Raising a lower bound a few operators at a time: 5 electrons in 5 orbitals of the vinoxy radical with its C1–H5 bond stretched to 1.65 Å

The vinoxy radical (C₂H₃O, SMILES [CH2]C=O, with its heavy atoms numbered from the left), with its C1–H5 bond stretched from 1.07 to 1.65 Å. Bond lengths in Å: C1–C2 1.41; C2–O 1.23. We keep 5 electrons in 5 atom-centred combinations of ROHF/cc-pVDZ orbitals of the doublet, and freeze the other 18. They are 1 = p(C2), 2 = p(O), 3 = sp(C1→H5), 4 = s(H5), 5 = p(C1).

Let a_p and b_p remove an up and a down electron from orbital p, and E_pq = a_p†a_q + b_p†b_q. Then H = Σ h_pq E_pq + ½ Σ (pq|rs) (E_pq E_rs − δ_qr E_ps) is defined by these rounded integrals, with h_pq = h_qp and (pq|rs) = (qp|rs) = (rs|pq). Any others are set to zero. That can drop small repulsion integrals, apart from their mean field, which we add to h. With that and the rounding, this H is only a model of the active space. Energies are in millihartree.
h11 = −1554, h22 = −1620, h33 = −1845, h44 = −1442, h55 = −1687, h12 = −151, h15 = −116, h25 = 6, h34 = −164
(11|11) = 644, (11|22) = 375, (11|33) = 300, (11|44) = 193, (11|55) = 321, (22|22) = 802, (22|33) = 204, (22|44) = 140, (22|55) = 217, (33|33) = 704, (33|44) = 376, (33|55) = 552, (44|44) = 692, (44|55) = 290, (55|55) = 583
(12|12) = 7, (13|13) = 2, (15|15) = 5, (34|34) = 10, (35|35) = 49, (45|45) = 2
(11|12) = −8, (11|15) = −10, (11|34) = −6, (22|12) = −10, (22|15) = −9, (22|25) = 7, (22|34) = −6, (33|12) = −6, (33|15) = −8, (33|25) = 6, (33|34) = −11, (44|12) = −3, (55|12) = −6, (55|15) = −3, (55|25) = 6, (55|34) = −16
(13|35) = −4

E₀ is the lowest energy of this finite-basis H for N↑ = 3 up and N↓ = 2 down electrons. Write u_p = a_p†a_p and d_p = b_p†b_p for the occupations. ⟨H⟩ is linear in the moments, the expectation values of normal-ordered products, which make up the reduced density matrices (RDMs). As H is real, we can take the state to be real, so that a product and its adjoint have the same moment. Minimizing ⟨H⟩ over all values of the moments that meet a chosen set of necessary conditions is a semidefinite program, and gives a lower bound (the variational 2-RDM method, or bootstrap).

The N-representability conditions that we impose are:
- Sum rules: ⟨(N↑ − 3)X⟩ = ⟨(N↓ − 2)X⟩ = 0, where X is 1, a_p†a_q or b_p†b_q.
- Box bounds: a product of occupations has a moment between 0 and 1, and any other moment is within ±0.5.
- ⟨A†A⟩ ≥ 0 for each single operator A that is a product of one or two creators or annihilators.
- The square O†O has ⟨O†O⟩ ≥ 0 for every real combination O of the operators in a chosen basis, so that their moment matrix ⟨A†B⟩ is positive semidefinite. It has a block for each way of changing N↑ and N↓: a†a (with b†b and 1), a†b, b†a, aa, ba, bb, a†a†, a†b†, b†b†, a, b, a† and b†. Complete blocks give the P (pair), Q (hole pair) and G (particle–hole) conditions.

This H is small enough to diagonalize, so we do that first. To make a trial state, we take the main kets of the exact lowest state, and optimize and round their amplitudes. This trial state, which we don't normalize, gives an upper bound. In its kets, pq creates the singlet pair a_p†b_q† + a_q†b_p†, pp creates a_p†b_p†, and a lone p creates a_p†.
ψ = 50|22 34 5⟩ + 42|12 34 5⟩ + 34|22 33 5⟩ + 29|22 44 5⟩ + 27|12 33 5⟩ + 25|12 44 5⟩ − 24|11 34 2⟩ + 21|11 34 5⟩ + 21|22 34 1⟩ − 19|11 33 2⟩ + 18|22 33 1⟩ − 16|15 34 2⟩ − 16|34 55 2⟩ + 13|11 33 5⟩ − 13|11 44 2⟩ + 13|11 44 5⟩ − 12|15 33 2⟩ − 12|44 55 2⟩ − 11|15 44 2⟩ + 11|22 44 1⟩ − 10|33 55 2⟩ + 6|12 35 4⟩ + 6|22 35 4⟩ − 5|34 55 1⟩ − 4|44 55 1⟩ + 3|11 35 4⟩ − 3|33 55 1⟩
Its energy is U ≈ −5765.394, and its correlation energy, counted from the determinant of its most occupied natural orbitals, is 71. The orbitals hold 0.83, 1.26, 1.04, 0.96 and 0.91 electrons. By the gap we mean U minus the lower bound, and by a gain or loss a rise or fall of the lower bound. We also solve with complete blocks beforehand, and use that bound and E₀ to judge our progress and decide when to stop.

We start with the operators that act only within orbitals {1, 2}, {3, 4} or {5}:
Complete blocks: a, b, a†, b†
Block a†a: 1, u1, a1†a2, a2†a1, u2, u3, a3†a4, a4†a3, u4, u5, d1, b1†b2, b2†b1, d2, d3, b3†b4, b4†b3, d4, d5
Block a†b: a1†b1, a1†b2, a2†b1, a2†b2, a3†b3, a3†b4, a4†b3, a4†b4, a5†b5
Block b†a: b1†a1, b1†a2, b2†a1, b2†a2, b3†a3, b3†a4, b4†a3, b4†a4, b5†a5
Block aa: a2a1, a4a3
Block ba: b1a1, b2a1, b1a2, b2a2, b3a3, b4a3, b3a4, b4a4, b5a5
Block bb: b2b1, b4b3
Block a†a†: a1†a2†, a3†a4†
Block a†b†: a1†b1†, a1†b2†, a2†b1†, a2†b2†, a3†b3†, a3†b4†, a4†b3†, a4†b4†, a5†b5†
Block b†b†: b1†b2†, b3†b4†
The bound is then −5946.3.

At each step we look for single operators or small groups that would rule out the current minimizer, and shortlist them, mainly by cheap estimates that use ψ. We try each candidate by solving again, and keep the one that raises the bound most per operator. Those that we show or work through are picked afterwards: the winner, and a sample that favours large gains and violations. Choices are made before rounding, and ties or very near ties are broken arbitrarily. Gains, losses and computed bounds follow from the rounded gaps, so a very small gain or loss shows as zero. Moments, matrix entries, weights and other diagnostics are each rounded from unrounded values, so they can disagree in the last digits, or show as zero when small. Numbers are computed in floating point unless they are called proved. Proved bounds are rounded outwards, and the windows between them come from the printed numbers, as do percentages. By the minimizer we mean the optimal moments, taken near their analytic centre if they aren't unique.

The dual solution is a certificate: it writes ⟨H⟩ as the bound plus nonnegative terms, such as weighted squares. A term's slack is its value in ψ, so the slacks add up to the gap and show where the bound, or ψ, falls short. In a tight certificate, an operator's square can therefore have a large weight only if the operator nearly annihilates ψ. A certificate's split into squares isn't unique, so squares that we quote in different places can come from different splits.

Step 1. The gap is 180.9. We try 30 candidates, and show 11.
Slack in each block or other part of the certificate, leaving out any that rounds to zero: box bounds 105, a†a 34, a†b 1, b†a 5, ba 4, a†b† 5, a 12, b 12, a† 3.
Terms with most slack, taking at most one from each block: the square of d1 + u2 + 0.98 u1 − 2.17 + … with weight 215 has 29; the square of b5 − 0.9 b1 + 0.17 b2 with weight 144 has 12.
(a) The minimizer has ⟨d3b2†b5⟩ = −0.5 (0.07 in ψ; coefficient 12 in ⟨H⟩, counting every term with this moment), ⟨u4b2†b5⟩ = 0.5 (0.07 in ψ; coefficient 0 in ⟨H⟩), ⟨u4⟩ = 0.50, ⟨d2⟩ = 0.30, ⟨d3⟩ = 0.47, ⟨u4d3⟩ = 0.32 and ⟨d2d5⟩ = 0.01. For O = b5†b2 − 0.8 u4 + 0.8 d3,
⟨O†O⟩ = [⟨d2⟩ − ⟨d2d5⟩] + 0.64⟨u4⟩ + 0.64⟨d3⟩ − 1.6⟨u4b2†b5⟩ + 1.6⟨d3b2†b5⟩ − 1.28⟨u4d3⟩ = 0.29 + 0.32 + 0.30 − 0.80 − 0.80 − 0.41 = −1.10, against 0.68 in ψ.
Adding b5†b2 would constrain ⟨d3b2†b5⟩, ⟨u1b2†b5⟩, ⟨u4b2†b5⟩, ⟨d2b1†b5⟩ and ⟨u2b2†b5⟩, whose box-bound terms have slack 7 + 5 + 5 + 5 + 1 = 23. It gains 22.8.
(b) The minimizer has ⟨d2a1†a5⟩ = 0.5 (0.11 in ψ; coefficient −18 in ⟨H⟩) and ⟨d2b1†b5⟩ = 0.5 (0.00 in ψ; coefficient −18 in ⟨H⟩). For A = d2, B = b1†b5, C = a1†a5 and D = a5†a1,
⟨A†A⟩ = ⟨d2⟩ = 0.30
⟨A†B⟩ = ⟨d2b1†b5⟩ = 0.5, ⟨B†B⟩ = ⟨d5⟩ − ⟨d1d5⟩ = 0.25
⟨A†C⟩ = ⟨d2a1†a5⟩ = 0.5, ⟨B†C⟩ = ⟨a1†b5†b1a5⟩ = −0.31, ⟨C†C⟩ = ⟨u5⟩ − ⟨u1u5⟩ = 0.54
⟨A†D⟩ = ⟨d2a1†a5⟩ = 0.5, ⟨B†D⟩ = ⟨a1†b1†b5a5⟩ = 0.00, ⟨C†D⟩ = 0, ⟨D†D⟩ = ⟨u1⟩ − ⟨u1u5⟩ = 0.23
So O = A − 0.8B − 0.6C − 0.6D has ⟨O†O⟩ = −1.6, against 0.67 in ψ.
Adding a1†a5, a5†a1 and b1†b5 would constrain ⟨u1b1†b5⟩, ⟨d2b1†b5⟩, ⟨d1a1†a5⟩, ⟨d4b1†b5⟩ and 8 more, whose box-bound terms have slack 6 + 5 + 5 + 5 + 30 = 51. They gain 111.8, and separately they gain 24.7, 20.7 and 30.6.
Gains from other candidates: a1†a5 and b1†b5 → 58.4; a1†a5, b1†b5 and b5†b1 → 94.6; a5†a1 → 20.7; b1†b5 → 30.6; a5†b1 → 18.8; b5†a1 → 19.6; b5a1 → 15.0; b1a5 → 10.2; b5b2 → 7.9.
We keep a1†a5, a5†a1 and b1†b5. The new certificate has a1†a5 in the square of u1 + 0.66 u2 − 0.36 a1†a5 − 1.42 + …, with weight 344.

Step 2. The gap is 69.1. We try 29 candidates.
Terms with most slack: 12(0.5 − ⟨d4a2†a5⟩) has 7; 12(0.5 − ⟨d1a2†a5⟩) has 7; 12(0.5 − ⟨u1b2†b5⟩) has 5.
The off-diagonal moments that lower the minimizer's energy most, relative to ψ, are ⟨b1†b5⟩ = 0.24 (0.16 in ψ; coefficient −232 in ⟨H⟩), ⟨a3†b5†b3a5⟩ = −0.13 (−0.03 in ψ; coefficient 98 in ⟨H⟩) and ⟨u2b2†b5⟩ = −0.5 (0.13 in ψ; coefficient 14 in ⟨H⟩).
As a check, we then solve for each operator not yet in block a†a, with these gains: a1†a3 → 0.0; a1†a4 → 0.0; a2†a3 → 0.0; a2†a4 → 0.0; a2†a5 → 18.8; a3†a1 → 0.0; a3†a2 → 0.0; a3†a5 → 0.0; a4†a1 → 0.0; a4†a2 → 0.0; a4†a5 → 0.0; a5†a2 → 19.3; a5†a3 → 0.0; a5†a4 → 0.0; b1†b3 → 0.0; b1†b4 → 0.0; b2†b3 → 0.0; b2†b4 → 0.0; b2†b5 → 17.1; b3†b1 → 0.0; b3†b2 → 0.0; b3†b5 → 0.0; b4†b1 → 0.0; b4†b2 → 0.0; b4†b5 → 0.0; b5†b1 → 8.7; b5†b2 → 14.8; b5†b3 → 0.0; b5†b4 → 0.0.
And for each not yet in block a†b: a1†b3 → 0.0; a1†b4 → 0.0; a1†b5 → 10.8; a2†b3 → 0.0; a2†b4 → 0.0; a2†b5 → 5.0; a3†b1 → 0.0; a3†b2 → 0.0; a3†b5 → 0.0; a4†b1 → 0.0; a4†b2 → 0.0; a4†b5 → 0.0; a5†b1 → 10.4; a5†b2 → 4.0; a5†b3 → 0.0; a5†b4 → 0.0.
The best of these is also the best of our candidates. We keep a5†a2, which moves an electron from p(O) to p(C1). The operator a5†a2 + 0.5 a1†a2 puts an electron into the bonding combination of p(C1) and p(C2), φ5 + 0.5φ1 (where φ_p is orbital p), which already holds 0.99 up electrons. So its square averages to only 0.015 in ψ, against 0.15 for a5†a2 alone. The new certificate has a5†a2 in the square of u1 + 0.87 a2†a1 − 0.71 a5†a2 − 0.46 a1†a2 − 1.09 + …, with weight 35.

Step 3. The gap is 49.8. We try 30 candidates, and show 12.
Slack by part: box bounds 33, a†a 11, b†a 3, ba 1, a†b† 1, b 1.
Terms with most slack: 12(0.5 − ⟨u1b2†b5⟩) has 5; 12(0.5 − ⟨u4b2†b5⟩) has 5; 12(0.5 − ⟨d4b2†b5⟩) has 5.
(a) The minimizer has ⟨d4b2†b5⟩ = 0.5 (0.07 in ψ; coefficient 0 in ⟨H⟩), ⟨d2d4⟩ = 0.20 and ⟨d4d5⟩ = 0.03. For O = b5b4 + 0.8 b4b2,
⟨O†O⟩ = ⟨d4d5⟩ + 0.64⟨d2d4⟩ − 1.6⟨d4b2†b5⟩ = 0.03 + 0.13 − 0.80 = −0.64, against 0.070 in ψ.
Adding b4b2 and b5b4 would constrain ⟨d4b2†b5⟩, whose box-bound term has slack 5. They gain 5.0, though neither helps alone.
(b) The minimizer has ⟨u2b2†b5⟩ = −0.5 (0.13 in ψ; coefficient 14 in ⟨H⟩), ⟨u2⟩ = 0.79, ⟨d4⟩ = 0.48, ⟨d5⟩ = 0.14, ⟨u2d4⟩ = 0.38 and ⟨d2d5⟩ = 0.03. For O = b2†b5 − 0.7 d4 + 0.6 u2,
⟨O†O⟩ = [⟨d5⟩ − ⟨d2d5⟩] + 0.49⟨d4⟩ + 0.36⟨u2⟩ − 1.4⟨d4b2†b5⟩ + 1.2⟨u2b2†b5⟩ − 0.84⟨u2d4⟩ = 0.11 + 0.24 + 0.28 − 0.70 − 0.60 − 0.32 = −0.99, against 0.31 in ψ.
Adding b2†b5 would constrain ⟨u1b2†b5⟩, ⟨u4b2†b5⟩, ⟨d4b2†b5⟩ and ⟨u2b2†b5⟩, whose box-bound terms have slack 5 + 5 + 5 + 1 = 16. It gains 17.3.
Gains from other candidates: a1†a3, a3†a1 and b3†b5 → 6.4; a3†a1, b3†b2 and b3†b5 → 7.7; a3†a1 and b3†b5 → 3.1; b5†b2 → 14.2; a1†b5 → 12.0; b5†a2 → 0.0; b5a1 → 8.6; b5b1 → 1.2; a1†b5† → 6.8; a5†b2† → 0.8.
We keep b2†b5, which moves an electron from p(C1) to p(O). The operator b2†b5 − 0.4 b2†b1 takes an electron from the combination of orbitals φ5 − 0.4φ1, which holds only 0.013 down electrons. So its square averages to only 0.013 in ψ, against 0.065 for b2†b5 alone. The new certificate has b2†b5 in the square of b2†b5 − 0.69 b2†b1 + 0.25 d2 + 0.19 a5†a1 + …, with weight 51, and its cross terms with b2†b5 supply −70 of the coefficient −232 of ⟨b1†b5⟩ in ⟨H⟩.

In tables, O combines the new operators, and perhaps some already in the basis, so that its square has a negative average at the minimizer.

Step 4. The gap is 32.5. We try 28 candidates, and show 10.
Terms with most slack: the square of d1 + 0.88 d2 + 0.78 u1 − 1.4 + … with weight 175 has 5; 8.0(0.5 − ⟨a1†b3†b5a3⟩) has 4.1; 8.0(0.5 − ⟨a1†b5†b3a3⟩) has 4.0.
Off the diagonal, the energy is lowered most by ⟨b1†b5⟩ = 0.24 (0.16 in ψ; coefficient −232 in ⟨H⟩), ⟨a3†b5†b3a5⟩ = −0.11 (−0.03 in ψ; coefficient 98 in ⟨H⟩) and ⟨a1†b3†b5a3⟩ = 0.5 (−0.01 in ψ; coefficient −8 in ⟨H⟩).
The minimizer has ⟨a3†b3†b1a5⟩ = 0.5 (0.00 in ψ; coefficient −8 in ⟨H⟩), ⟨u3d3⟩ = 0.17 and ⟨u5d1⟩ = 0.41. For O = b3a3 − 0.8 b1a5,
⟨O†O⟩ = ⟨u3d3⟩ + 0.64⟨u5d1⟩ − 1.6⟨a3†b3†b1a5⟩ = 0.17 + 0.26 − 0.80 = −0.37, against 0.43 in ψ.
Adding b1a5 would constrain ⟨a3†b3†b1a5⟩, whose box-bound term has slack 4.0. It gains 9.2.
Other candidates:
add | O | ⟨O†O⟩ | in ψ | gain
a3†a1, b3†b5 | b3†b5 − 0.9 a3†a1 | −0.68 | 0.19 | 3.1
a5†a3, b3†b1 | a5†a3 − 0.9 b3†b1 | −0.59 | 0.28 | 2.7
b5†b1 | d5 − 0.6 u1 − 0.5 b5†b1 + 0.3 a1†a2 + 0.2 a1†a5 | −0.045 | 0.037 | 7.7
a1†b5 | a1†b5 + 0.8 a3†b3 | −0.57 | 0.24 | 8.3
a3†b1, a5†b3 | a5†b3 + 0.9 a3†b1 | −0.62 | 0.25 | 2.7
a5†b1 | a5†b1 + 0.8 a3†b3 | −0.54 | 0.26 | 4.2
b2a5 | b5a5 − 0.4 b2a5 | −0.039 | 0.014 | 3.1
a3†b1†, a5†b3† | a5†b3† − 0.9 a3†b1† | −0.61 | 0.26 | 2.8
a5†b1† | a3†b3† − a5†b1† | −0.71 | 0.22 | 3.8
We keep b1a5, which takes a pair from p(C2) and p(C1). The operator b1a5 − 2.8 b5a5 takes an electron from the combination of orbitals φ1 − 2.8φ5, which holds only 0.012 down electrons. So its square averages to only 0.017 in ψ, against 0.39 for b1a5 alone. The new certificate has b1a5 in the square of b5a5 + 0.71 b1a1 − 0.68 b1a5 + 0.06 b3a3 + …, with weight 103, and its cross terms with b1a5 supply all of the coefficient −8 of ⟨a3†b3†b1a5⟩ in ⟨H⟩.

Step 5. The gap is 23.31. We try 25 candidates, and show 12.
Terms with most slack: 8.0(0.5 − ⟨a1†b3†b5a3⟩) has 4.1; 8.0(0.5 − ⟨a1†b5†b3a3⟩) has 4.0.
(a) The minimizer has ⟨a1†b3†b5a3⟩ = 0.5 (−0.01 in ψ; coefficient −8 in ⟨H⟩), ⟨u1⟩ = 0.37, ⟨u3⟩ = 0.55, ⟨u4⟩ = 0.47, ⟨u1d5⟩ = 0.07, ⟨u3d3⟩ = 0.17, ⟨u4d4⟩ = 0.13, ⟨a1†b4†b5a4⟩ = 0 and ⟨a3†b4†b3a4⟩ = 0.33. For O = b3†a3 + 0.9 b5†a1 + 0.6 b4†a4,
⟨O†O⟩ = [⟨u3⟩ − ⟨u3d3⟩] + 0.81[⟨u1⟩ − ⟨u1d5⟩] + 0.36[⟨u4⟩ − ⟨u4d4⟩] − 1.8⟨a1†b3†b5a3⟩ − 1.2⟨a3†b4†b3a4⟩ − 1.08⟨a1†b4†b5a4⟩ = 0.38 + 0.24 + 0.12 − 0.90 − 0.40 + 0.00 = −0.56, against 0.36 in ψ.
Adding b5†a1 would constrain ⟨a1†b3†b5a3⟩, whose box-bound term has slack 4.1. It gains 3.40.
(b) The minimizer has ⟨d3⟩ = 0.48 and ⟨d5⟩ = 0.11. For O = a1†b5 + 0.8 a3†b3,
⟨O†O⟩ = [⟨d5⟩ − ⟨u1d5⟩] + 0.64[⟨d3⟩ − ⟨u3d3⟩] − 1.6⟨a1†b3†b5a3⟩ = 0.04 + 0.20 − 0.80 = −0.56, against 0.24 in ψ.
Adding a1†b5 would constrain ⟨a1†b3†b5a3⟩, whose box-bound term has slack 4.1. It gains 5.09.
Gains from other candidates: a1†a3, a3†a1 and b3†b5 → 6.54; a3†a1 and b3†b5 → 3.17; b5†b1 → 4.00; a5†b1 → 4.92; b1†a5 → 2.86; b3a1 and b5a3 → 3.27; b5a1 → 4.64; a1†b5† → 4.63; a2†b5† → 0.67; a3†b1† and a5†b3† → 2.87.
We keep a1†b5, which moves an electron from p(C1) to p(C2) and flips its spin. The operator a1†b5 − 0.4 a1†b1 takes an electron from the combination of orbitals φ5 − 0.4φ1, which holds only 0.013 down electrons. So its square averages to only 0.0074 in ψ, against 0.032 for a1†b5 alone. The new certificate has a1†b5 in the square of a1†b5 − 0.72 a2†b1 − 0.59 a1†b1 + 0.39 a2†b2 + …, with weight 85, and its cross terms with a1†b5 supply −100 of the coefficient −232 of ⟨b1†b5⟩ in ⟨H⟩.

Step 6. The gap is 18.22. We try 24 candidates, and show 8.
(a) The minimizer has ⟨a3†b1†b3a5⟩ = 0.5 (0.00 in ψ; coefficient −8 in ⟨H⟩), ⟨d1⟩ = 0.47, ⟨d3⟩ = 0.48, ⟨u3d3⟩ = 0.17 and ⟨u5d1⟩ = 0.40. For O = a5†b1 + 0.8 a3†b3,
⟨O†O⟩ = [⟨d1⟩ − ⟨u5d1⟩] + 0.64[⟨d3⟩ − ⟨u3d3⟩] − 1.6⟨a3†b1†b3a5⟩ = 0.07 + 0.20 − 0.80 = −0.53, against 0.26 in ψ.
Adding a5†b1 would constrain ⟨a3†b1†b3a5⟩, whose box-bound term has slack 4.0. It gains 4.97.
(b) The minimizer has ⟨a1†b5†b3a3⟩ = 0.5 (0.00 in ψ; coefficient −8 in ⟨H⟩), ⟨u1⟩ = 0.37, ⟨u3⟩ = 0.55, ⟨d5⟩ = 0.11 and ⟨u1d5⟩ = 0.06. For O = a3†b3† − 0.6 a1†b5†,
⟨O†O⟩ = [1 − ⟨u3⟩ − ⟨d3⟩ + ⟨u3d3⟩] + 0.36[1 − ⟨u1⟩ − ⟨d5⟩ + ⟨u1d5⟩] − 1.2⟨a1†b5†b3a3⟩ = 0.14 + 0.21 − 0.60 = −0.25, against 0.35 in ψ.
Adding a1†b5† would constrain ⟨a1†b5†b3a3⟩, whose box-bound term has slack 4.0. It gains 4.08.
(c) The minimizer has ⟨u5⟩ = 0.82, ⟨u3d1⟩ = 0.26 and ⟨u5d3⟩ = 0.38. For O = a5†b3† − 0.9 a3†b1†,
⟨O†O⟩ = [1 − ⟨u5⟩ − ⟨d3⟩ + ⟨u5d3⟩] + 0.81[1 − ⟨u3⟩ − ⟨d1⟩ + ⟨u3d1⟩] − 1.8⟨a3†b1†b3a5⟩ = 0.08 + 0.19 − 0.90 = −0.63, against 0.26 in ψ.
Adding a3†b1† and a5†b3† would constrain ⟨a3†b1†b3a5⟩, whose box-bound term has slack 4.0. They gain 2.87, though neither helps alone.
Gains from other candidates: a1†a3 and b3†b5 → 2.79; b5†a1 → 0.90; b5a1 → 4.66; b2a5 → 1.32; a5†b1† → 0.14.
We keep a5†b1, which moves an electron from p(C2) to p(C1) and flips its spin. The operator a5†b1 + 0.5 a1†b1 puts an electron into the bonding combination of p(C1) and p(C2), φ5 + 0.5φ1, which already holds 0.99 up electrons. So its square averages to only 0.0042 in ψ, against 0.068 for a5†b1 alone. The new certificate has a5†b1 in the square of a5†b5 − 0.97 a5†b1 + 0.84 a1†b5 − 0.4 a1†b1 − 0.12 a3†b3 + …, with weight 34, and its cross terms with a5†b1 supply all of the coefficient −8 of ⟨a3†b1†b3a5⟩ in ⟨H⟩.

Step 7. The gap is 13.25. We try 24 candidates, and show 11.
Terms with most slack: 8.0(0.5 − ⟨a1†b5†b3a3⟩) has 4.0; the square of u1 + 0.79 d1 + 0.63 d2 − 1.06 + … with weight 170 has 1.8; the square of b4†a3 − 0.96 b3†a4 + 0.71 b3†a3 − 0.65 b4†a4 + … with weight 32 has 1.5.
(a) The minimizer has ⟨a1†b5†b3a3⟩ = 0.5 (0.00 in ψ; coefficient −8 in ⟨H⟩), ⟨u1d5⟩ = 0.06 and ⟨u3d3⟩ = 0.17. For O = b5a1 − 0.9 b3a3,
⟨O†O⟩ = ⟨u1d5⟩ + 0.81⟨u3d3⟩ − 1.8⟨a1†b5†b3a3⟩ = 0.06 + 0.14 − 0.90 = −0.70, against 0.18 in ψ.
Adding b5a1 gains 4.54.
(b) The minimizer has ⟨u1⟩ = 0.37, ⟨d3⟩ = 0.48, ⟨u1u3⟩ = 0.21 and ⟨d3d5⟩ = 0.04. For O = a3†a1 − 0.8 b5†b3,
⟨O†O⟩ = [⟨u1⟩ − ⟨u1u3⟩] + 0.64[⟨d3⟩ − ⟨d3d5⟩] − 1.6⟨a1†b5†b3a3⟩ = 0.16 + 0.28 − 0.80 = −0.36, against 0.45 in ψ.
Adding a3†a1 and b5†b3 gains 1.88, though neither helps alone.
Gains from other candidates: a1†a3 and b3†b5 → 2.80; a1†b3 and a3†b5 → 2.93; a2†b5 → 0.37; a5†b2 → 0.08; b1†a5 → 1.02; b3†a1 and b5†a3 → 1.56; b5†a1 → 0.58; a1†b5† → 3.92; a5†b1† → 0.09.
We keep b5a1, which takes a pair from p(C2) and p(C1). The new certificate has b5a1 in the square of b1a1 − 0.46 b5a1 − 0.4 b1a2 + 0.07 b3a3 + …, with weight 129, and its cross terms with b5a1 supply all of the coefficient −8 of ⟨a1†b5†b3a3⟩ in ⟨H⟩.

If a square averages to −v at the minimizer, forcing it up to zero should raise the bound by about kv²/2, where k is its stiffness. A new operator often gains more than that, since it allows other squares too. One extra solve gives the stiffness of every square: 1/k = gᵀ(∇²Φ)⁻¹g, where g is the gradient of that average with respect to the independent moments, and Φ = −μ Σ log det is the interior-point solver's barrier, summed over the blocks and scalar inequalities, at the central path's point with μ = gap/200. These estimates can be a poor guide, so we leave them out at steps where box bounds account for much of the gap.

Step 8. The gap is 8.71. We try 22 candidates, and show 7.
Off the diagonal, the energy is lowered most by ⟨b1†b5⟩ = 0.188 (0.157 in ψ; coefficient −232 in ⟨H⟩), ⟨a3†b5†b3a5⟩ = −0.10 (−0.03 in ψ; coefficient 98 in ⟨H⟩), ⟨a1†a5⟩ = 0.301 (0.294 in ψ; coefficient −232 in ⟨H⟩) and ⟨a3†b3†b5a5⟩ = −0.016 (0.000 in ψ; coefficient 98 in ⟨H⟩).
add | lowest eigenvector of the enlarged matrix | eigenvalue −v | eigenvector's square in ψ | k | kv²/2 | gain
a2†a5 | 0.6 a2†a5 + 0.3 a4†a3 + 0.3 u3 − 0.3 u4 + … | −0.051 | 0.0087 | 47 | 0.06 | 1.28
b5†b1 | 0.4 a3†a4 − 0.4 d5 + 0.4 b5†b1 − 0.3 u3 + … | −0.045 | 0.010 | 530 | 0.54 | 2.50
b5†b2 | 0.4 d4 − 0.4 b5†b2 − 0.3 b4†b3 + 0.3 d5 + … | −0.046 | 0.013 | 480 | 0.51 | 2.38
a3†b5, a4†b1, a4†b5 | 0.9 a4†b5 + 0.3 a3†b5 − 0.3 a4†b1 | −0.034 | 0.0062 | 600 | 0.35 | 0.43
b1†a5 | 0.4 b1†a5 + 0.4 b3†a4 − 0.4 b4†a3 − 0.4 b1†a1 + … | −0.063 | 0.024 | 370 | 0.73 | 0.76
b5b2 | 0.9 b2b1 + 0.4 b5b2 | −0.0047 | 0.00045 | 16000 | 0.18 | 0.37
a2†b5† | 0.5 a2†b5† − 0.5 a5†b5† − 0.4 a3†b3† + 0.3 a2†b1† + … | −0.025 | 0.0053 | 1.2 | <0.01 | 0.58
We keep b5†b1, which moves an electron from p(C2) to p(C1).

Step 9. The gap is 6.21. We try 25 candidates, and show 10.
Terms with most slack: the square of u1 + 0.97 d2 + 0.88 u2 − 2.04 + … with weight 185 has 0.9; the square of a5†b5 + 0.36 a1†b1 − 0.35 a3†b3 − 0.25 a1†b5 + … with weight 115 has 0.9; the square of b3†a4 − 0.96 b4†a3 − 0.69 b3†a3 + 0.65 b4†a4 + … with weight 26 has 0.6.
(a) The minimizer has ⟨a2†a3†a5a4⟩ = 0.14 (0.08 in ψ; coefficient 0 in ⟨H⟩) and ⟨u4a2†a5⟩ = −0.02 (−0.07 in ψ; coefficient 0 in ⟨H⟩). For A = a2†a5, B = a4†a3, C = u4 and D = a1†a5,
⟨A†A⟩ = ⟨u5⟩ − ⟨u2u5⟩ = 0.201
⟨A†B⟩ = −⟨a2†a3†a5a4⟩ = −0.137, ⟨B†B⟩ = ⟨u3⟩ − ⟨u3u4⟩ = 0.54
⟨A†C⟩ = ⟨u4a2†a5⟩ = −0.019, ⟨B†C⟩ = ⟨a3†a4⟩ = 0.447, ⟨C†C⟩ = ⟨u4⟩ = 0.46
⟨A†D⟩ = −⟨u5a1†a2⟩ = −0.338, ⟨B†D⟩ = −⟨a1†a3†a5a4⟩ = 0.14, ⟨C†D⟩ = ⟨u4a1†a5⟩ = 0.14, ⟨D†D⟩ = ⟨u5⟩ − ⟨u1u5⟩ = 0.63
So O = A + 0.6B − 0.6C + 0.5D has ⟨O†O⟩ = −0.083, against 0.063 in ψ.
Adding a2†a5 would give the enlarged matrix the lowest eigenvalue −0.10, whose eigenvector's square has stiffness 77, which suggests a gain of 0.39. It gains 1.56.
(b) The minimizer has ⟨d2a2†a5⟩ = −0.110 (−0.094 in ψ; coefficient 14 in ⟨H⟩) and ⟨d2⟩ = 0.463 (0.479 in ψ). For A = a2†b2, B = a5†b2 and C = a5†b1,
⟨A†A⟩ = ⟨d2⟩ − ⟨u2d2⟩ = 0.172
⟨A†B⟩ = −⟨d2a2†a5⟩ = 0.110, ⟨B†B⟩ = ⟨d2⟩ − ⟨u5d2⟩ = 0.069
⟨A†C⟩ = −⟨a2†b1†b2a5⟩ = 0.104, ⟨B†C⟩ = ⟨b1†b2⟩ − ⟨u5b1†b2⟩ = 0.050, ⟨C†C⟩ = ⟨d1⟩ − ⟨u5d1⟩ = 0.066
So O = A − 0.9B − 0.8C has ⟨O†O⟩ = −0.022, against 0.010 in ψ.
Adding a5†b2 would give eigenvalue −0.017 and stiffness 0.60, so we expect less than 0.01. It gains 0.32.
Gains from other candidates: b5†b2 → 1.27; b2†a5 → 0.00; b5†a1 → 0.56; b5†a1 and b5†a2 → 0.56; b5†a2 → 0.00; b5b2 → 0.29; a2†a3† and a4†a5† → 0.19; a1†b5† → 0.11.
We keep a2†a5, which moves an electron from p(C1) to p(O).

Step 10. The gap is 4.65. We try 21 candidates, and show 6.
Slack by part: a†a 2.05, a†b 1.11, b†a 0.44, ba 0.59, a†b† 0.46.
Terms with most slack: the square of a5†b5 − 0.47 a3†b3 + 0.39 a1†b1 − 0.21 a1†b5 + … with weight 117 has 0.7; the square of d2 + 0.96 u2 + 0.86 u1 − 2.53 + … with weight 235 has 0.6.
Off the diagonal, the energy is lowered most by ⟨a3†b5†b3a5⟩ = −0.07 (−0.03 in ψ; coefficient 98 in ⟨H⟩), ⟨b1†b5⟩ = 0.169 (0.157 in ψ; coefficient −232 in ⟨H⟩) and ⟨a1†a5⟩ = 0.301 (0.294 in ψ; coefficient −232 in ⟨H⟩).
add | eigenvector | −v | in ψ | k | kv²/2 | gain
b5†b2 | 0.5 b5†b2 − 0.4 b5†b1 − 0.4 d4 + 0.3 b4†b3 + … | −0.037 | 0.0088 | 400 | 0.27 | 0.48
a3†b1, a3†b2, a4†b5 | 0.7 a4†b5 + 0.6 a3†b1 − 0.5 a3†b2 | −0.020 | 0.0081 | 210 | 0.04 | 0.02
b1†a5 | 0.5 b3†a4 − 0.4 b4†a3 − 0.4 b1†a1 + 0.4 b1†a5 + … | −0.024 | 0.011 | 550 | 0.16 | 0.24
b5†a2 | 0.5 b3†a3 + 0.5 b4†a3 − 0.4 b3†a4 − 0.1 b5†a2 + … | −0.0028 | 0.0049 | 4.7 | <0.01 | 0.00
b5b2 | 0.9 b2b1 + 0.4 b5b2 | −0.0010 | 0.00046 | 44000 | 0.02 | 0.05
a5†b1† | 0.5 a5†b1† + 0.5 a3†b3† + 0.4 a3†b4† + 0.4 a1†b1† + … | −0.0028 | 0.0030 | 560 | <0.01 | 0.02
We keep b5†b2, which moves an electron from p(O) to p(C1).

Step 11. The gap is 4.17. We try 19 candidates, and show 8.
add | eigenvector | −v | in ψ | k | kv²/2 | gain
a3†a5, b3†b5, b4†b1 | 0.9 b3†b5 + 0.4 b4†b1 + 0.2 a3†a5 | −0.0057 | 0.011 | 910 | 0.01 | 0.01
b1†a5 | 0.5 b3†a4 − 0.4 b4†a3 + 0.3 b1†a5 − 0.3 b1†a1 + … | −0.023 | 0.010 | 640 | 0.17 | 0.22
b5†a1 | 0.5 b3†a4 − 0.5 b4†a3 + 0.3 b4†a4 − 0.3 b5†a1 + … | −0.018 | 0.011 | 730 | 0.12 | 0.21
b5a3, b5a4, b3a5 | 0.8 b5a3 − 0.5 b5a4 + 0.2 b3a5 | −0.0051 | 0.0090 | 1200 | 0.02 | 0.02
b2a5 | 0.4 b2a5 − 0.4 b3a3 − 0.4 b4a4 + 0.4 b3a4 + … | −0.020 | 0.0052 | 0.37 | <0.01 | 0.01
a1†b5† | 0.5 a4†b4† − 0.5 a5†b5† + 0.4 a4†b3† − 0.4 a1†b5† + … | −0.0057 | 0.0034 | 320 | 0.01 | 0.03
a5†b1† | 0.5 a3†b4† + 0.5 a3†b3† + 0.5 a5†b1† + 0.4 a1†b1† + … | −0.0053 | 0.0037 | 150 | <0.01 | 0.04
a5†b2† | 0.5 a3†b3† + 0.5 a5†b2† + 0.4 a4†b4† + 0.3 a3†b4† + … | −0.0063 | 0.0037 | 0.30 | <0.01 | 0.00
We keep b1†a5, which moves an electron from p(C1) to p(C2) and flips its spin.

Step 12. The gap is 3.95. We try 20 candidates, and show 8.
add | eigenvector | −v | in ψ | k | kv²/2 | gain
a3†a5, b3†b5, b4†b1 | 0.9 b3†b5 + 0.4 b4†b1 + 0.2 a3†a5 | −0.0091 | 0.0092 | 1400 | 0.06 | 0.03
b5†a1 | 0.5 b3†a4 − 0.5 b4†a3 − 0.3 b3†a3 − 0.3 b5†a1 + … | −0.014 | 0.0090 | 880 | 0.09 | 0.15
b5†a1, b5†a2 | 0.5 b5†a1 + 0.4 b4†a3 − 0.4 b3†a4 + 0.3 b3†a3 + … | −0.031 | 0.0093 | 0.88 | <0.01 | 0.15
b5a2 | 0.5 b4a4 − 0.4 b4a3 + 0.4 b3a3 + 0.3 b5a2 + … | −0.0016 | 0.0023 | 0.56 | <0.01 | 0.01
b2a5 | 0.5 b3a3 − 0.4 b2a5 + 0.4 b4a4 − 0.4 b3a4 + … | −0.019 | 0.0051 | 0.35 | <0.01 | 0.01
b3b1, b5b3, b5b4 | 0.8 b5b4 + 0.5 b3b1 + 0.3 b5b3 | −0.010 | 0.0068 | 880 | 0.04 | 0.03
b3b1, b5b4 | 0.9 b5b4 + 0.4 b3b1 | −0.0080 | 0.0057 | 1400 | 0.04 | 0.02
a5†b1† | 0.5 a3†b3† + 0.5 a5†b1† + 0.4 a3†b4† + 0.3 a1†b1† + … | −0.0089 | 0.0043 | 90 | <0.01 | 0.05
We keep b5†a1, which moves an electron from p(C2) to p(C1) and flips its spin. The new certificate has b5†a1 in the square of b4†a3 − 0.96 b3†a4 + 0.78 b3†a3 + 0.12 b5†a1 + …, with weight 20, and its cross terms with b5†a1 supply −3.7 of the coefficient −8 of ⟨a1†b3†b5a3⟩ in ⟨H⟩.

Step 13. The gap is 3.80. We try 33 candidates, and show 7.
Gains from some candidates: a3†a5, b3†b5 and b4†b1 → 0.03; a1†b3, a3†b5 and a4†b5 → 0.02; b5†a2 → 0.00; b5a3, b5a4 and b3a5 → 0.01; b2a5 → 0.01; b3b1 and b5b4 → 0.02; a1†b5† → 0.06.
A larger group can help where its members can't. So when progress is slow, we may also add many of a block's operators at once, and repeatedly drop those that the certificate needs least. Of the groups along the way that are small enough for one step (never over 14) and keep over 15% of the gain that the pruning starts with, we take the one that gains most per operator. Blocks that are hardly violated or lack fewer than four operators are left out. A dash means that the operators added gain too little to be worth pruning, or that pruning left no such group.
block | lowest eigenvalue if complete | missing operators | gain from all | group left by pruning | its gain | per operator
a†a | −0.040 | 24 | 0.98 | a1†a3, a1†a4, a3†a1, a3†a5, a4†a5, a5†a3, a5†a4, b1†b3, b3†b1, b3†b5, b4†b1, b4†b5, b5†b3, b5†b4 | 0.80 | 0.057
a†b | −0.036 | 14 | 0.32 | a1†b3, a1†b4, a3†b1, a3†b2, a4†b1, a4†b2, a4†b5, a5†b2, a5†b4 | 0.29 | 0.032
b†a | −0.021 | 14 | 0.01 | – | – | –
ba | −0.025 | 14 | 0.59 | b3a1, b1a3, b5a3, b5a4, b3a5, b4a5 | 0.53 | 0.088
bb | −0.015 | 8 | 0.04 | – | – | –
a†a† | −0.011 | 8 | 0.06 | – | – | –
a†b† | −0.025 | 16 | 0.33 | a1†b3†, a1†b5†, a3†b5†, a4†b5†, a5†b3† | 0.20 | 0.040
We keep b3a1, b1a3, b5a3, b5a4, b3a5 and b4a5.

Steps 14 to 17, showing only what we keep:
step | gap | add | O | ⟨O†O⟩ | in ψ | gain
14 | 3.27 | a1†b5† | a5†b5† − 0.9 a4†b4† − 0.7 a3†b4† + 0.5 a1†b5† | −0.027 | 0.0037 | 0.11
15 | 3.16 | a5†b1† | a4†b4† − 0.9 a5†b1† + 0.8 a3†b4† − 0.5 a1†b1† | −0.027 | 0.011 | 0.04
16 | 3.12 | a2†b5 | a4†b3 + 0.8 a3†b3 + 0.6 a2†b5 − 0.4 a5†b5 | −0.0016 | 0.0029 | 0.03
17 | 3.09 | b3a2 | b5a3 − 0.6 b3a1 − 0.6 b5a4 + 0.5 b3a5 + 0.4 b3a2 | −0.019 | 0.020 | 0.14

At steps 15 and 16 we also tried adding many operators at once and pruning them, but got no better small group. With 24 operators added, the bound is −5768.346 and the gap is 2.952. We stop here to keep the program small.

To judge what completing one block would gain, we can add up kv²/2 over the negative eigenvectors that it would have at the last minimizer:
block | lowest eigenvalue | Σ kv²/2 | gain
a†a | −0.027 | <0.001 | 0.509
a†b | −0.017 | <0.001 | 0.099
b†a | −0.012 | <0.001 | 0.011
aa | 0.0055 | 0 | 0.000
ba | −0.014 | <0.001 | 0.015
bb | −0.0010 | 0.001 | 0.001
a†a† | −0.0061 | 0.034 | 0.040
a†b† | −0.015 | <0.001 | 0.060
b†b† | 0.0061 | 0 | 0.000
Completing every block, which gives all of P, Q and G, would leave a gap of 2.089. Adding the T1 and T2 conditions as well, ⟨O†O + OO†⟩ ≥ 0 for every cubic O, would leave 0.482.

To see which of the first 16 choices still matter, we take each out of the final basis in turn:
operators | gain when added | loss if removed now
a1†a5, a5†a1, b1†b5 | 111.8 | 13.11
a5†a2 | 19.3 | 0.48
b2†b5 | 17.3 | 0.45
b1a5 | 9.2 | 0.35
a1†b5 | 5.09 | 0.19
a5†b1 | 4.97 | 0.42
b5a1 | 4.54 | 0.30
b5†b1 | 2.50 | 0.53
a2†a5 | 1.56 | 0.32
b5†b2 | 0.48 | 0.17
b1†a5 | 0.22 | 0.06
b5†a1 | 0.15 | 0.008
b3a1, b1a3, b5a3, b5a4, b3a5, b4a5 | 0.53 | 0.71
a1†b5† | 0.11 | 0.07
a5†b1† | 0.04 | 0.06
a2†b5 | 0.03 | 0.17

A cheaper search takes the candidate with the highest score per operator at each step, without trying the others. Let −v be the lowest eigenvalue that the candidate's block would have at the minimizer, and s the average in ψ of that eigenvector's square. From the same start, each score picks up to 13 operators, and stops sooner if it finds no candidate that fits. These are its picks, and the gap after each:
By the violation v: b1†b5 → 150.3; a5†a2 → 128.7; a5†a1 → 82.3; b2†b5 → 61.8; a1†b5 → 49.8; a5†b1 → 37.8; a5†b1† → 32.6; b5a1 → 28.81; a2†a5 → 16.63; b5†b2 → 12.56; b1a5 → 9.35; b5†b1 → 5.49; a1†a5 → 4.13.
By the relative violation v/(v + s): b5b1 → 177.9; b5b2 → 170.0; a1†a5† → 170.0; a2†a5† → 168.3; a5†b1 → 149.6; a5†b1† → 134.7; b1a5 → 85.7; a2†b5 → 84.0; b5a2 → 82.5; b5a1 → 67.4; a5†b2 → 58.5; b2a5 → 56.3; b2†b5 → 45.7.
By their product v²/(v + s): b1†b5 → 150.3; a5†a1 → 105.2; a5†a2 → 82.3; b2†b5 → 61.8; a5†b1 → 49.9; a1†b5 → 37.8; a5†b1† → 32.6; b5a1 → 28.81; a2†a5 → 16.63; b1a5 → 10.43; b5†b1 and b5†b2 → 5.49; a1†a5 → 4.13.
The search above left 3.95 after 13 operators.

The sum-of-squares certificate for the conditions that we chose, rounded to rational numbers and verified in exact arithmetic, proves E₀ ≥ −5768.347. These are some of its main squares:
weight | operator | slack
403 | d4 + 0.93 u4 + 0.34 u2 − 1.85 + … | 0.30
354 | u2 + 0.9 d2 + 0.83 d1 − 1.77 + … | 0.32
184 | d3 + 0.69 u3 + 0.42 b4†b3 − 0.97 + … | 0.20
94 | a3†b3 + 0.62 a4†b3 + 0.53 a4†b4 + 0.11 a3†b4 + … | 0.12
90 | d1 − 0.67 b1†b2 + 0.53 u1 − 0.68 + … | 0.10
40 | b1†b2 − 0.81 a1†a2 + 0.75 u1 + 0.74 d2 + … | 0.09
To see why u2 and the constant go together, note that u2|22 34 5⟩ = |22 34 5⟩. So this ket of ψ is annihilated by u2 − 1. Its square averages to 0.22 in ψ, against 0.78 for u2 alone.

With the trial state, we have proved −5768.347 ≤ E₀ ≤ −5765.393, a window of 2.954, or 4.2% of ψ's correlation energy. Our earlier diagonalization gave E₀ ≈ −5765.856, so the lower bound is off by 2.491 and the upper by 0.463.